The cost of spin 17/2 in Zr²³⁺

In atomic units and in the continuum, 17 electrons around a fixed charge 40 have H = Σ (pᵢ²/2 − 40/rᵢ) + Σ 1/rᵢⱼ, with 136 pairs. E is the lowest energy, and E′ the lowest with 17 spins up and 0 down (total spin 17/2). Bound Δ = E′ − E.

Final and intermediate bounds are rounded outwards (lower ones down, upper ones up), with their coefficients rounded in the safe direction. Percentages come from the printed numbers.

1. Bare shells. Each spin has n² places at −800/n². Freely filled, the shells hold 2, 8, 7. At spin 17/2 they hold 1, 4, 9, 3 up. Without repulsion,
E ≥ −800·(2 + 8/4 + 7/9) = −34400/9 ≥ −3823,
E′ ≥ −800·(1 + 4/4 + 9/9 + 3/16) = −2550.

2. Screened shells. Let v = δ/(e^(δr) − 1). Lowering the centrifugal 1/r² to v² + δv makes −40v solvable (Eckart), with levels −(40/n − nδ/2)²/2 for all ℓ < n. Once n²δ ≥ 80 a level counts as 0, which is higher. The two fillings give at least
S = −(40 − δ/2)² − 4(20 − δ)² − (7/2)(40/3 − 3δ/2)² = −34400/9 + 340δ − 97δ²/8;
S′ = −(1/2)(40 − δ/2)² − 2(20 − δ)² − (9/2)(40/3 − 3δ/2)² = −2400 + 280δ − 49δ²/4, if δ ≥ 5, which unbinds n = 4 and leaves 3 of the 17 at zero energy.
A cloud with potential Q(1/r − v) turns p²/2 − 40/r into Q/40 of the screened operator plus 1 − Q/40 of the bare one, and each is filled separately.

3. Onsager's inequality. The kernel (1 − e^(−μr))/r < 1/r is positive definite, and completing its square about a potential u(r)/r with u(0) = 0 gives Σ 1/rᵢⱼ ≥ Σ u(rᵢ)/rᵢ − ½∫(u′² + u″²/μ²)dr − 17μ/2. For u = Q(1 − rv) the integral term is Q²(δ + δ³/(5μ²))(15 − π²)/36, and (15 − π²)/36 < 1/7. Here and below, the rows show each energy's best Q from a scan of integers, and one other.
Q = 17, μ = 1.2δ: E ≥ (17/40)S − (23/40)·3823 − (289/7 + 289/(35·1.2²) + 17·1.2/2)δ ≥ −3823 + 87.28δ − 5.154δ², at least −3454 for δ = 8.5.
Q = 19, μ = 1.3δ: E ≥ (19/40)S − (21/40)·3823 − (361/7 + 361/(35·1.3²) + 17·1.3/2)δ ≥ −3823 + 92.77δ − 5.760δ², at least −3450 for δ = 8.1.
Q = 17, μ = 1.2δ: E′ ≥ (17/40)S′ − (23/40)·2550 − (289/7 + 289/(35·1.2²) + 17·1.2/2)δ ≥ −2487 + 61.78δ − 5.207δ², at least −2304 for δ = 5.9.
Q = 19, μ = 1.3δ: E′ ≥ (19/40)S′ − (21/40)·2550 − (361/7 + 361/(35·1.3²) + 17·1.3/2)δ ≥ −2479 + 64.27δ − 5.819δ², at least −2302 for δ = 5.5.

4. Trial states. For this bound, take the fillings 1s² 2p⁶ 2s² 3d⁷ and 1s¹ 2p³ 2s¹ 3d⁵ 3s¹ 3p³ 4f³, which needn't be the atom's own. Average over determinants and drop exchange. By Newton's theorem each pair repels by at most ⟨1/r⟩ of its later member, so each subshell sees a point charge Z* and can be hydrogenic. Within a nodeless one there is a further factor 1 − C(4n, 2n)/16ⁿ, at most 5/8 for 1s, 0.73 for 2p, 0.78 for 3d and 0.81 for 4f. Some combination of hydrogenic 2p and 3p is orthogonal to the 2p already chosen, and serves as 3p with energy at most −Z*²/18; likewise for 2s and 3s.
1s²: Z* = 40 − 5/16 = 39.6875, energy −2·39.6875²/2 ≤ −1575
2p⁶: Z* = 40 − 2 − 2.5·0.73 = 36.175, energy −6·36.175²/8 ≤ −981
2s²: Z* = 40 − 8 − 0.5 = 31.5, energy −2·31.5²/8 ≤ −248
3d⁷: Z* = 40 − 10 − 3·0.78 = 27.66, energy −7·27.66²/18 ≤ −297
The sum gives E ≤ −3101.
1s¹ (1↑, 0↓): Z* = 40, energy −40²/2 = −800
2p³ (3↑, 0↓): Z* = 40 − 1 − 0.73 = 38.27, energy −3·38.27²/8 ≤ −549
2s¹ (1↑, 0↓): Z* = 40 − 4 = 36, energy −36²/8 = −162
3d⁵ (5↑, 0↓): Z* = 40 − 5 − 2·0.78 = 33.44, energy −5·33.44²/18 ≤ −310
3s¹ (1↑, 0↓): Z* = 40 − 10 = 30, energy −30²/18 = −50
3p³ (3↑, 0↓): Z* = 40 − 11 − 1 = 28, energy −3·28²/18 ≤ −130
4f³ (3↑, 0↓): Z* = 40 − 14 − 0.81 = 25.19, energy −3·25.19²/32 ≤ −59
The sum gives E′ ≤ −2060.

Result: Δ ≥ 3101 − 2302 = 799 and Δ ≤ 3450 − 2060 = 1390. So the ground state of Zr²³⁺ has spin at most 15/2. The bare shells already prove this, with Δ ≥ 551. The interval from 799 to 1390 is 46.4% as wide as the bare value of Δ, which step 1 puts at 3823 − 2550 = 1273. A numerical mean field gives −3208 and −2151, so Δ ≈ 1057 (uncertified).

Second case. The cost of spin 17/2 in Sm⁴⁵⁺. 17 electrons around a fixed charge 62 have H = Σ (pᵢ²/2 − 62/rᵢ) + Σ 1/rᵢⱼ, with 136 pairs.

1. Bare shells. Each spin has n² places at −1922/n². Freely filled, the shells hold 2, 8, 7. At spin 17/2 they hold 1, 4, 9, 3 up. Without repulsion,
E ≥ −1922·(2 + 8/4 + 7/9) = −82646/9 ≥ −9183,
E′ ≥ −1922·(1 + 4/4 + 9/9 + 3/16) = −49011/8 ≥ −6127.

2. Screened shells. The two fillings give at least
S = −(62 − δ/2)² − 4(31 − δ)² − (7/2)(62/3 − 3δ/2)² = −82646/9 + 527δ − 97δ²/8;
S′ = −(1/2)(62 − δ/2)² − 2(31 − δ)² − (9/2)(62/3 − 3δ/2)² = −5766 + 434δ − 49δ²/4, if δ ≥ 31/4, which unbinds n = 4 and leaves 3 of the 17 at zero energy.

3. Onsager's inequality. The kernel (1 − e^(−μr))/r < 1/r is positive definite, and completing its square about a potential u(r)/r with u(0) = 0 gives Σ 1/rᵢⱼ ≥ Σ u(rᵢ)/rᵢ − ½∫(u′² + u″²/μ²)dr − 17μ/2.
Q = 17, μ = 1.2δ: E ≥ (17/62)S − (45/62)·9183 − (289/7 + 289/(35·1.2²) + 17·1.2/2)δ ≥ −9183 + 87.28δ − 3.325δ², at least −8611 for δ = 13.
Q = 19, μ = 1.3δ: E ≥ (19/62)S − (43/62)·9183 − (361/7 + 361/(35·1.3²) + 17·1.3/2)δ ≥ −9183 + 92.77δ − 3.716δ², at least −8605 for δ = 12.
Q = 17, μ = 1.2δ: E′ ≥ (17/62)S′ − (45/62)·6127 − (289/7 + 289/(35·1.2²) + 17·1.2/2)δ ≥ −6029 + 61.78δ − 3.359δ², at least −5745 for δ = 9.2.
Q = 19, μ = 1.3δ: E′ ≥ (19/62)S′ − (43/62)·6127 − (361/7 + 361/(35·1.3²) + 17·1.3/2)δ ≥ −6017 + 64.27δ − 3.755δ², at least −5742 for δ = 8.6.

4. Trial states.
1s²: Z* = 62 − 5/16 = 61.6875, energy −2·61.6875²/2 ≤ −3805
2p⁶: Z* = 62 − 2 − 2.5·0.73 = 58.175, energy −6·58.175²/8 ≤ −2538
2s²: Z* = 62 − 8 − 0.5 = 53.5, energy −2·53.5²/8 ≤ −715
3d⁷: Z* = 62 − 10 − 3·0.78 = 49.66, energy −7·49.66²/18 ≤ −959
The sum gives E ≤ −8017.
1s¹ (1↑, 0↓): Z* = 62, energy −62²/2 = −1922
2p³ (3↑, 0↓): Z* = 62 − 1 − 0.73 = 60.27, energy −3·60.27²/8 ≤ −1362
2s¹ (1↑, 0↓): Z* = 62 − 4 = 58, energy −58²/8 ≤ −420
3d⁵ (5↑, 0↓): Z* = 62 − 5 − 2·0.78 = 55.44, energy −5·55.44²/18 ≤ −853
3s¹ (1↑, 0↓): Z* = 62 − 10 = 52, energy −52²/18 ≤ −150
3p³ (3↑, 0↓): Z* = 62 − 11 − 1 = 50, energy −3·50²/18 ≤ −416
4f³ (3↑, 0↓): Z* = 62 − 14 − 0.81 = 47.19, energy −3·47.19²/32 ≤ −208
The sum gives E′ ≤ −5331.

Result: Δ ≥ 8017 − 5742 = 2275 and Δ ≤ 8605 − 5331 = 3274. So the ground state of Sm⁴⁵⁺ has spin at most 15/2. The bare shells already prove this, with Δ ≥ 1890. The interval from 2275 to 3274 is 32.7% as wide as the bare value of Δ, which step 1 puts at 9183 − 6127 = 3056. A numerical mean field gives −8204 and −5489, so Δ ≈ 2715 (uncertified).